A lower bound from overlapping impurity models for a 12-site piece of the triangular lattice in the Hubbard model

The sites, with one orbital each, lie on a triangular grid:

   1   2   3   4   5
 6   7           8   9  10
                  11  12

The 18 nearest-neighbour bonds are 1–2–3–4–5, 6–7, 8–9–10, 11–12, 1–6, 1–7, 2–7, 4–8, 5–8, 5–9, 8–11, 9–11, 9–12 and 10–12. The Hamiltonian is H = −t Σ hᵢⱼ + U Σ nᵢ↑nᵢ↓, where hᵢⱼ = Σσ (c†ᵢσ cⱼσ + h.c.) hops along a bond. Here t = −1 and U = 4, so energies are in units of |t|.

We bound E₀, the lowest energy of this finite lattice model with 12 electrons, by writing H as small impurity models plus free electrons.

Bounds are rounded outwards (lower ones down, upper ones up). Gaps and their percentages come from the printed numbers.

The one-electron levels are −2.067, −1.806, −1.694, −1 (three times), −0.265, 0.184, 0.810, 1.769, 2.655 and 3.415, so 12 free electrons close a shell below a gap of 0.735. The best determinant found, which breaks spin symmetry with |n↑ − n↓| up to 0.81, gives −6.450 and a Lanczos vector of spin 0 over 853,776 determinants gives E₀ ≤ −7.836. The difference, 1.386, serves as the correlation energy.

Let P be the spin-summed density matrix of free electrons at a temperature τ. For τ = 1, the best of seven tried for single sites, the chemical potential is −0.19 and the occupations, each rounded from its full value, are 1.73, 1.67, 1.64, 1.39 (×3), 1.04, 0.82, 0.54, 0.25, 0.11 and 0.05. In P, site i is tied to just one other orbital, its bath fᵢ ∝ Σ Pᵢⱼcⱼ over j ≠ i. Since 4n↑n↓ = 2(n − 1)² + 2(n − 1), we take from H, for each site, the two-orbital piece 2(nᵢ − 1)² − vΣσ(c†ᵢσfᵢσ + h.c.) + a(nᵢ − 1) + b(Σσ f†ᵢσfᵢσ − 1), with fᵢ normalized. What remains has no interaction, and the lowest energies of all the parts add up to a lower bound, although the fᵢ overlap. A piece's lowest energy is taken over all electron numbers. Below, fᵢ is row i of 100P, rounded and without its smallest entries, for the first of the equivalent sites; v, a and b are tuned; and the slack is the piece's mean in the symmetry-averaged trial state less its bound.

sites | fᵢ ∝ | v | a | b | energy ≥ | slack
1, 7 | −36c₆ − 36c₇ − 34c₂ + 3c₃ + 2c₄ | 0.64 | 0.28 | 0.45 | −0.6265 | 0.083
2 | −39c₃ − 34c₁ − 34c₇ + 6c₆ + 2c₅ + 2c₈ | 0.65 | 0.55 | 0.43 | −0.6412 | 0.212
3 | −39c₂ − 39c₄ + 5c₆ + 4c₉ + 3c₁ + 3c₅ + 3c₇ + 2c₈ | 0.6 | 0.41 | 0.05 | −0.5713 | 0.136
4 | −39c₃ − 35c₅ − 33c₈ + 5c₉ + 5c₁₁ + 4c₁₂ + 2c₁ + 2c₇ + 2c₁₀ | 0.57 | 0.42 | 0.34 | −0.5169 | 0.156
5 | −35c₄ − 34c₈ − 31c₉ + 8c₁₁ + 7c₁₂ + 3c₃ + 3c₁₀ + 2c₂ | 0.62 | 0.3 | 0.42 | −0.5941 | 0.158
6 | −36c₁ − 36c₇ + 6c₂ + 5c₃ | 0.52 | 0.48 | 0.31 | −0.4475 | 0.168
8 | −34c₅ − 33c₄ − 33c₁₁ − 29c₉ + 7c₁₀ + 7c₁₂ + 2c₂ + 2c₃ | 0.72 | 0.25 | 0.56 | −0.7661 | 0.165
9 | −34c₁₀ − 32c₁₂ − 31c₅ − 30c₁₁ − 29c₈ + 5c₄ + 4c₃ | 0.89 | 0.21 | 0.79 | −1.0702 | 0.164
10 | −37c₁₂ − 34c₉ + 7c₈ + 7c₁₁ + 3c₅ + 2c₄ | 0.53 | 0.37 | 0.32 | −0.4575 | 0.135
11 | −34c₁₂ − 33c₈ − 30c₉ + 8c₅ + 7c₁₀ + 5c₄ | 0.62 | 0.46 | 0.41 | −0.5932 | 0.151
12 | −37c₁₀ − 34c₁₁ − 32c₉ + 7c₅ + 7c₈ + 4c₄ | 0.56 | 0.21 | 0.36 | −0.5030 | 0.157

The 12 pieces add up to at least −7.414. H's one-body matrix less theirs has eigenvalues e = −1.407, −1.271, −1.201, −0.684, −0.680, −0.679, −0.677, −0.674, −0.611, −0.577, −0.511 and −0.138, and the remainder is Σ e(n − 1) over those orbitals. With 12 electrons Σ e(n − 1) is at least −2.735, so E₀ ≥ −2.735 − 7.414 = −10.149. The 12 pieces' slacks add up to 1.768, which is 76% of the 2.313 between this and the upper bound. The pieces take so much hopping that the gap at the Fermi level shrinks from 0.735 to almost nothing in the remainder.

With P unrounded, τ sets how far the baths reach. A piece can also be a bond with its baths (orthogonalized to it and each other), any one-body terms and tuned shares of U. Each bound is found and verified in about 0.3 s for sites and 1.7 s for bonds, and gaps are shares of the correlation energy.

τ | neighbours' share of Σ Pᵢⱼ², i ≠ j | E₀ ≥ from 12 sites | gap | E₀ ≥ from 18 bonds | gap
0.1 | 77% | −11.506 | 265% | −9.431 | 115%
0.2 | 82% | −11.050 | 232% | −9.377 | 111%
0.3 | 86% | −10.687 | 206% | −9.325 | 107%
0.5 | 92% | −10.367 | 183% | −9.173 | 96%
0.7 | 95% | −10.235 | 173% | −9.030 | 86%
1 | 98% | −10.118 | 165% | −8.900 | 77%
2 | 99.8% | −10.284 | 177% | −8.924 | 78%

Without baths, the bounds and gaps are −16.374 (616%) for sites, −14.622 (490%) for bonds, −11.183 (241%) for triples and −9.297 (105%) for connected sets of four. At best, −8.900 ≤ E₀ ≤ −7.836. At other U, the best of those temperatures give:

U | best determinant | E₀ ≤ | τ | E₀ ≥ from sites | gap | τ | E₀ ≥ from bonds | gap
0.5 | −15.5566 | −15.5984 | 0.1 | −15.7073 | 261% | 0.1 | −15.6334 | 84%
1 | −13.990 | −14.160 | 0.1 | −14.585 | 250% | 0.1 | −14.291 | 77%
2 | −10.888 | −11.579 | 0.5 | −12.811 | 178% | 0.1 | −12.101 | 76%
8 | −3.427 | −4.504 | 2 | −7.136 | 244% | 2 | −5.453 | 88%